Stretching zero-point energy of 3-methylenethietane

Consider the 6 bonds to hydrogen of 3-methylenethietane (SMILES C=C1CSC1), leaving out all other motion: 1 and 2 are C–H (1.094 Å, a = 1.92 Å⁻¹); 3 and 4 are C–H (1.102 Å, a = 1.97 Å⁻¹); 5 and 6 are C–H (1.102 Å, a = 1.98 Å⁻¹). With Δrᵢ a bond's extension and aᵢ its Morse parameter, let xᵢ = aᵢΔrᵢ ∈ ℝ, pᵢ = −i∂/∂xᵢ and yᵢ = 1 − exp(−xᵢ). Wilson's kinetic matrix and B3LYP/def2-SVP force constants, rounded and without couplings under 0.4%, give symmetric matrices g and f. In cm⁻¹, H = p·gp + y·fy, with

p·gp = 66.8(p₁² + p₂²) + 70.4(p₃² + p₄²) + 71.1(p₅² + p₆²) − 4.8p₁p₂ − 3.5(p₃p₅ + p₄p₆),
y·fy = 38100(y₁² + y₂²) + 33900(y₃² + y₄²) + 33400(y₅² + y₆²) + 620(y₃y₅ + y₄y₆).

Bound its lowest eigenvalue E. All claims are about this model, not about experiment.

Bounds, including any figure marked "at least", are rounded outwards (lower ones down, upper ones up); within lower bounds, ε and d·η/2 are rounded up, and the bonds' energies down. The percentages below come from the printed numbers.

Uncoupled, each bond would be a Morse oscillator with energy √(gᵢᵢfᵢᵢ) − gᵢᵢ/4, in all 2·1578.6307 + 2·1527.2495 + 2·1523.2441 = 9258.2486. Since |2gᵢⱼpᵢpⱼ| ≤ ε(gᵢᵢpᵢ² + gⱼⱼpⱼ²) for ε = |gᵢⱼ|/√(gᵢᵢgⱼⱼ), and likewise for f, paying for the cross terms leaves the shares (0.964, 0.964, 0.975, 0.975, 0.975, 0.975) of the gᵢᵢ and (1, 1, 0.99, 0.99, 0.99, 0.99) of the fᵢᵢ. So E ≥ 2·1550.25 + 2·1500.61 + 2·1496.67 = 9095.06, and with one quantum in bond 5 the next level is at least 11984.43.

Completing a square with any vector field F(x) gives p·gp ≥ div F − F·g⁻¹F. Take F = N(y − η) for a matrix N with diagonal d, so that div F = Σdᵢ(1 − yᵢ), and put η = f⁻¹d/2. What remains is a quadratic form, and

E ≥ tr N − d·η/2 whenever f − Nᵀg⁻¹N ⪰ 0.

For N = diag(1566.4, 1566.4, 1532.6, 1532.6, 1528.8, 1528.8) that matrix has the pivots 1320, 0.964, 515, 515, 3.09, 3.09, and E ≥ 9255.6 − 101.20. The choice N = √(gf) makes the matrix vanish. Its trace is half the sum of the harmonic frequencies 3061.2, 3061.2, 3109.7, 3109.7, 3132.8, 3247.5, which before their rounding is at least 9360.994. It has d = (1595.07, 1595.07, 1544.63, 1544.63, 1540.80, 1540.80) and η = (0.0209, 0.0209, 0.0226, 0.0226, 0.0229, 0.0229), whose unrounded values give d·η/2 ≤ 103.474.

From above, take the product of exp(−bᵢ(1 − mᵢ)xᵢ + bᵢyᵢ), with b = (23.88, 23.88, 21.94, 21.94, 21.67, 21.67) and means ⟨y⟩ = m = (0.0209, 0.0209, 0.0226, 0.0226, 0.0229, 0.0229). Its energy is 4576.97 (kinetic) + 4578.34 (variances) + 103.59 (m·fm). Ritz's method multiplies it by polynomials in y. Each distance below is to the best opposite bound, 9257.531707 or 9257.531708, relative to the anharmonic correction 103.474.

method | bound | distance | time
N diagonal | ≥ 9154.40 | 99.7% | 30 ms
N on bonds that meet (12 entries) | ≥ 9257.520 | 0.011% | 30 ms
N full (36 entries) | ≥ 9257.520 | 0.011% | 8 ms
degree 0 (1 function) | ≤ 9258.9 | 1.3% | 30 ms
degree 2 (28 functions) | ≤ 9257.553 | 0.021% | 30 ms
degree 4 (210 functions) | ≤ 9257.531731 | 2.3×10⁻⁵% | 50 ms
degree 6 (924 functions) | ≤ 9257.531708 | 9.7×10⁻⁷% | 60 ms

Temple's inequality, with the variance 0.001602 at degree 6 and the next level's bound 11984.43, gives E ≥ 9257.531707. That beats the full N. So 9257.531707 ≤ E ≤ 9257.531708 for 3-methylenethietane, and the uncoupled value is too high by at least 0.71.

Forcing some entries of N to zero, and maximizing its trace again, shows what the 5 kinds of pair with the largest |NᵢⱼNⱼᵢ| are worth; the loss is the fall in the lower bound. Couplings are relative to the geometric mean of the diagonal, and the correlation of the y's is the Ritz state's.

pairs | bonds | in g | in f | correlation | loss
(1,2) | C–H, C–H | −0.036 | 0 | −0.018 | 56
(3,5) (4,6) | C–H, C–H | −0.025 | 0.009 | −0.017 | 47
(1,3) (2,4) | C–H, C–H | 0 | 0 | −1×10⁻¹¹ | <0.3
(1,4) (2,3) | C–H, C–H | 0 | 0 | −1×10⁻¹¹ | <0.3
(1,5) (2,6) | C–H, C–H | 0 | 0 | −1×10⁻¹¹ | <0.3

For other masses, recalculate the full N, and the Ritz value at degree 6 with b and m adapted to the new g. A deuteron on bond 1 makes g₁₁ = 35.99 and 8840.592 ≤ E ≤ 8840.605. A deuteron on bond 3 makes g₃₃ = 37.97 and 8855.079 ≤ E ≤ 8855.090. A deuteron on bond 5 makes g₅₅ = 38.34 and 8856.067 ≤ E ≤ 8856.079. In this model deuterium therefore prefers bond 1 (C–H), by at least 14 cm⁻¹.

Gaps and ratios use the printed bounds unless stated. Intermediate decimals and uncertified values are each rounded from full precision. The final lower bound is from Temple's inequality.